Critical couplings of the finite-range well ln²(r)/r, from Birman–Schwinger traces

In the continuum in three dimensions, H = −∇² − g v(r) (ħ = 1, mass ½), with v(r) = ln²(r)/r for r < 1 and v = 0 beyond. Bound states with ℓ = 0 appear at couplings g₁ < g₂ < …. Bound the first two from the sums Tₙ = Σⱼ gⱼ⁻ⁿ, then repeat for ℓ = 1 and for ℓ = 2.

Bounds are rounded outwards (lower ones down, upper ones up). Percentages come from the printed numbers.

At zero energy the radial function is f, with f″ + 2f′/r = −g v f and f(0) = 1. It joins 1/r at r = 1 when the Jost function D(g) = f(1) + f′(1) vanishes. In f = Σ(−g)ⁿfₙ, with f₀ = 1, the step from v fₙ to fₙ₊₁ turns r^p into r^(p+2)/((p + 2)(p + 3)). Logarithms follow by differentiating in p. With D = Σ(−g)ⁿdₙ, so that dₙ₊₁ = ∫₀¹ r v fₙ dr:

v f₀ = ln²(r)/r
f₁ = 7r/4 − 3r ln(r)/2 + r ln²(r)/2
d₁ = 2
v f₁ = 7 ln²(r)/4 − 3 ln³(r)/2 + ln⁴(r)/2
f₂ = 703r²/648 − 203r² ln(r)/108 + 13r² ln²(r)/9 − 19r² ln³(r)/36 + r² ln⁴(r)/12
d₂ = 7/16 + 9/16 + 3/8 = 11/8 = 1.375
v f₂ = 703r ln²(r)/648 − 203r ln³(r)/108 + 13r ln⁴(r)/9 − 19r ln⁵(r)/36 + r ln⁶(r)/12
f₃ = 3096149r³/8957952 − 676295r³ ln(r)/746496 + 136493r³ ln²(r)/124416 − 23263r³ ln³(r)/31104 + 3133r³ ln⁴(r)/10368 − 59r³ ln⁵(r)/864 + r³ ln⁶(r)/144
d₃ = 703/8748 + 203/1458 + 104/729 + 190/2187 + 20/729 = 4169/8748 ≈ 0.4765661
d₄ = 7113149/71663616, d₅ ≈ 0.01377131, d₆ ≈ 0.001362596

Decimals are shown rounded, and later steps use unrounded values. D is the determinant Π(1 − g/gⱼ) of a positive kernel, so T₁ = d₁, T₂ = d₁T₁ − 2d₂, and so on by Newton's identities:

T₂ = 4 − 11/4 = 5/4 = 1.25
T₃ = 5/2 − 11/4 + 4169/2916 = 860/729 ≈ 1.179698
T₄ = 1720/729 − 55/32 + 4169/4374 − 7113149/17915904 = 794105/663552 ≈ 1.196749
T₅ ≈ 1.237462, T₆ ≈ 1.286893

Positivity means Tₙ^(−1/n) < g₁ < Tₙ₋₁/Tₙ. By Bonferroni's inequalities, the first zero of D cut off at order n is a lower bound for odd n and an upper one for even n. A validated node count gives 0.959036 < g₁ < 0.959037, and brackets give each printed bound's relative error, from the middle of that interval.

n | Tₙ^(−1/n) | Tₙ₋₁/Tₙ | zero at order n
1 | 0.500 (48%) | none | 0.500 (48%)
2 | 0.894 (6.8%) | 1.600 (67%) | none
3 | 0.946 (1.4%) | 1.060 (11%) | 0.851 (11%)
4 | 0.9560 (0.32%) | 0.986 (2.8%) | 0.992 (3.4%)
5 | 0.95828 (0.079%) | 0.9671 (0.84%) | 0.9564 (0.27%)
6 | 0.95883 (0.022%) | 0.9616 (0.27%) | 0.95923 (0.020%)

Four traces also define a 2×2 Ritz problem, (T₁ − gT₂)(T₃ − gT₄) = (T₂ − gT₃)², or g² − 8.814314g + 7.644237 = 0. Its roots G₁ ≈ 0.97513 and G₂ ≈ 7.8392 give g₁ ≤ 0.976, 1.6 times closer than T₃/T₄, and g₂ ≤ 7.84. Taking G₂⁻⁴ ≈ 0.000265 out of T₄ raises that trace's bound from 0.956091 to g₁ ≥ 0.956143, which removes 1.8% of its error. Taking G₁⁻² ≈ 1.0517 out of T₂ gives g₂ ≥ 2.24, which is 23% below the node count's g₂ ≈ 2.9181.

For ℓ = 1, the divisor is (p + 2)(p + 5) and D = f(1) + f′(1)/3:
v f₀ = ln²(r)/r
f₁ = 21r/32 − 5r ln(r)/8 + r ln²(r)/4
d₁ = 2/3 ≈ 0.6666667
v f₁ = 21 ln²(r)/32 − 5 ln³(r)/8 + ln⁴(r)/4
f₂ = 75669r²/400000 − 14397r² ln(r)/40000 + 2511r² ln²(r)/8000 − 53r² ln³(r)/400 + r² ln⁴(r)/40
d₂ = 7/128 + 5/64 + 1/16 = 25/128 = 0.1953125
d₃ = 4943351/145800000, d₄ ≈ 0.003962511
T₂ = 4/9 − 25/64 = 31/576 ≈ 0.05381944
T₃ = 31/864 − 25/192 + 4943351/48600000 = 5609/759375 ≈ 0.007386337
T₄ = 11218/2278125 − 775/73728 + 4943351/218700000 − 887399663/55987200000 = 906613/777600000 ≈ 0.001165912
Then g² − 46.36282g + 247.5590 = 0, so 5.41 ≤ g₁ ≤ 6.16 and, from T₃, 6.85 ≤ g₂ ≤ 40.3.

For ℓ = 2, the divisor is (p + 2)(p + 7) and D = f(1) + f′(1)/5:
v f₀ = ln²(r)/r
f₁ = 43r/108 − 7r ln(r)/18 + r ln²(r)/6
d₁ = 2/5 = 0.4
v f₁ = 43 ln²(r)/108 − 7 ln³(r)/18 + ln⁴(r)/6
f₂ = 66587r²/907578 − 2063r² ln(r)/14406 + 4847r² ln²(r)/37044 − 103r² ln³(r)/1764 + r² ln⁴(r)/84
d₂ = 43/2160 + 7/240 + 1/40 = 2/27 ≈ 0.07407407
d₃ = 1562024/183784545, d₄ ≈ 0.0006821825
T₂ = 4/25 − 4/27 = 8/675 ≈ 0.01185185
T₃ = 16/3375 − 4/135 + 1562024/61261515 = 932324/1531537875 ≈ 0.0006087502
T₄ ≈ 0.00024350008 − 0.00087791495 + 0.00339968521 − 0.00272873004 ≈ 0.00003654030
Then g² − 118.4333g + 1648.713 = 0, so 12.8 ≤ g₁ ≤ 16.2 and, from T₄, 14.6 ≤ g₂ ≤ 102.4.

In these two cases node counts give g₁ ≈ 5.6108 and 13.934, and g₂ ≈ 9.4472 and 19.627, so g₂/g₁ goes from 3.04 to 1.68 and 1.41. Bargmann's 1/T₁ now falls short of g₁ by 73% and 82%, and T₂^(−1/2) by 23% and 34%. Since 7.84 < 12.8, the second ℓ = 0 level binds before the first ℓ = 2 level.